An infinite linear chain of Br, with a cell of 3.5 bohr and model ions

The chain runs along x with period a = 3.5 bohr, and each cell holds Br at (0, 0, 0), given as (x/a, y, z) with y and z in bohr. The atoms are clamped model ions, with Z = 7, r_c = 0.8 for Br. They repel as point charges, and attract an electron by −Z[erf(2r/r_c + 2) + erf(2r/r_c − 2)]/2r. Electrons, N = 7 per cell, move in all of three-dimensional space with kinetic energy p²/2 and repulsion 1/r (atomic units). Bound the ground-state energy per cell, e, in the limit of long periodic supercells. Then do the same for a second geometry (linear chain), with N = 7. That chain runs along x with period a = 6.2 bohr, and each cell holds Br at (0, 0, 0), given as (x/a, y, z) with y and z in bohr.

Bounds are rounded outwards (lower ones down, upper ones up). Gaps, percentages and bounds on energy differences come from the printed numbers.

From below. Replace the repulsion by erf(r/s)/r with s = 1.3, which is smaller and has a positive Fourier transform. Its energy then lies above its tangent at any reference charge (Onsager). Neutralize each ion by Gaussian clouds ∝ exp(−r²/w²), with the charges 7 (w = 1.7). The electrons become independent, and a cloud of charge q adds q erf(r/√(w² + s²))/r to its ion's potential, which makes it short-ranged:

r | 0.4 | 0.8 | 2 | 4
Br | 2.3 | −0.85 | −0.65 | −0.014

The constants per cell are −N/(s√π) = −3.038 for the electrons' self-energy, −10.115 for the clouds', and 0.984 from the leftover repulsions Σqq′ erfc(d/√(w² + w′² + s²))/d between sites at distance d. They come from these pairs, at unrounded d:

pair | d | number per cell | energy
Br–Br | 3.500 | 1 | 0.982
Br–Br | 7.000 | 1 | 0.002
others | – | – | 3×10⁻⁷

Neumann walls can only lower the levels, so cut space at a centred tube of cross-section 10 × 10. Outside it the potential exceeds −0.0016, so nothing there lies below the Fermi level, −0.0632. Each screened ion's potential is negative from the walls on, so adding its mirror images lowers the potential inside and makes it periodic. Those bands are certified with 1396 cosine and plane waves, where a Schur complement for the others costs 0.0055, and on 30 k-points, where concavity in k costs 0.0031. With both allowances they sum to at least −3.226, and the occupied ones, with all but the farthest waves' part of that complement, are:

band | parity | near k = 0 | sampled range | electrons | energy
1 | even in y, even in z | −1.021 | −1.021 to −0.696 | 2 | −1.794
2 | even in y, even in z | −0.007 | −0.557 to 0.008 | 1.2 | −0.408
3 | odd in y, even in z | −0.382 | −0.382 to −0.063 | 1.9 | −0.510
4 | even in y, odd in z | −0.382 | −0.382 to −0.063 | 1.9 | −0.510
The energies total −3.222. Concavity, the farthest waves and rounding take off another 0.004.

From above. Take Bloch orbitals that vanish on the walls (1187 waves, periodic parts frozen around each of 10 k-points). Confining the electric field to the tube can only raise its energy (Thomson), which bounds the electrostatics by an Ewald sum over mirror images, whose cores only repel. The freezing damps exchange at separation r by no more than a factor 1 − (r/19)², and what lies beyond is negative and dropped.

trial state | kinetic | ions and Hartree ≤ | exchange ≤ | e ≤ | time
unpolarized | 4.866 | −15.324 | −2.490 | −12.94 | 2 s

The lower bound depends on the clouds as follows, each with its own s. The sums list the three constants in the order above, and gaps are relative to the trial state's exchange energy.

clouds | s | constants + bands | e ≥ | gap to −12.94, over 2.490 | time
points (w = 0) | 2.1 | −1.881 − 13.164 + 0.258 − 2.889 | −17.68 | 190% | 1 s
7 (w = 1.7) | 1.3 | −3.038 − 10.115 + 0.984 − 3.226 | −15.40 | 99% | 1 s

At fixed clouds, s trades two losses, measured here in the best trial state: the dropped repulsion erfc(r/s)/r, mirror images included, and the energy of the density's fluctuations about its mean.

s | dropped repulsion | fluctuations | constants + bands | e ≥
0.59 | 0.227 | 4.40 | −6.694 − 11.168 + 0.638 − 0.954 | −18.18
0.91 | 0.552 | 2.25 | −4.340 − 10.754 + 0.759 − 1.631 | −15.97
1.3 | 1.15 | 1.20 | −3.038 − 10.115 + 0.984 − 3.226 | −15.40
1.6 | 1.73 | 0.809 | −2.468 − 9.573 + 1.216 − 4.876 | −15.71
2 | 2.63 | 0.518 | −1.975 − 8.840 + 1.600 − 7.319 | −16.54

The walls can also be moved in. The spreads are the electrons' uncertified rms y and z.

tube | potential outside ≥ | e ≥ (Neumann) | spread | e ≤ (Dirichlet) | spread
6 × 6 | −0.13 | −15.70 | some at the floor | −12.51 | 1.05, 1.07
8 × 8 | −0.017 | −15.43 | 1.16, 1.16 | −12.89 | 1.16, 1.16
10 × 10 | −0.0016 | −15.40 | 1.14, 1.13 | −12.94 | 1.20, 1.20

So −15.40 ≤ e ≤ −12.94, a gap of 0.351 per electron. Per cell it is 99% of the trial exchange energy and 19% of the upper bound's size. Narrowing the tube to 6 × 6 costs 0.30 below and 0.43 above, and there the proved floor outside, which is not sharp, limits the Fermi level. At s = 1.3 the two losses make up 46.7% and 48.8% of the gap, and the band sum's allowances 0.3%, which leaves 4.2% for the rest.

The second chain. With s = 1.5 and the clouds 7 (w = 1.7), the pair terms include 0.016 from 1 Br–Br at 6.200. In a tube of 10 × 10, the floor outside is −0.0026 and the bands fill to −0.249:

band | parity | near k = 0 | sampled range | electrons | energy
1 | even in y, even in z | −0.793 | −0.793 to −0.781 | 2 | −1.574
2 | even in y, even in z | −0.210 | −0.304 to −0.210 | 1.3 | −0.364
3 | odd in y, even in z | −0.266 | −0.266 to −0.249 | 1.85 | −0.479
4 | even in y, odd in z | −0.266 | −0.266 to −0.249 | 1.85 | −0.479
The energies total −2.896. Concavity, the farthest waves and rounding take off another 0.004.

trial state | kinetic | ions and Hartree ≤ | exchange ≤ | e ≤ | time
unpolarized | 4.162 | −15.043 | −2.215 | −13.09 | 3 s

clouds | s | constants + bands | e ≥ | gap to −13.09, over 2.215 | time
points (w = 0) | 2.4 | −1.646 − 11.519 + 0.002 − 3.664 | −16.83 | 169% | 3 s
7 (w = 1.7) | 1.5 | −2.633 − 9.756 + 0.016 − 2.900 | −15.28 | 99% | 3 s

s | dropped repulsion | fluctuations | constants + bands | e ≥
0.68 | 0.224 | 3.79 | −5.808 − 11.065 + 0.004 − 0.692 | −17.57
1 | 0.480 | 2.09 | −3.949 − 10.617 + 0.006 − 1.240 | −15.80
1.5 | 1.04 | 1.04 | −2.633 − 9.756 + 0.016 − 2.900 | −15.28
1.9 | 1.57 | 0.669 | −2.079 − 9.022 + 0.033 − 4.501 | −15.57
2.2 | 1.99 | 0.504 | −1.795 − 8.483 + 0.056 − 5.725 | −15.95

tube | potential outside ≥ | e ≥ (Neumann) | spread | e ≤ (Dirichlet) | spread
6 × 6 | −0.15 | −15.63 | 1.25, 1.25 | −12.62 | 1.06, 1.09
8 × 8 | −0.023 | −15.32 | 1.23, 1.23 | −13.03 | 1.17, 1.20
10 × 10 | −0.0026 | −15.28 | 1.19, 1.19 | −13.09 | 1.26, 1.22

So −15.28 ≤ e ≤ −13.09, a gap of 0.313 per electron. Per atom, the second energy minus the first lies between −2.34 and 2.31, though the upper bounds alone differ by −0.15.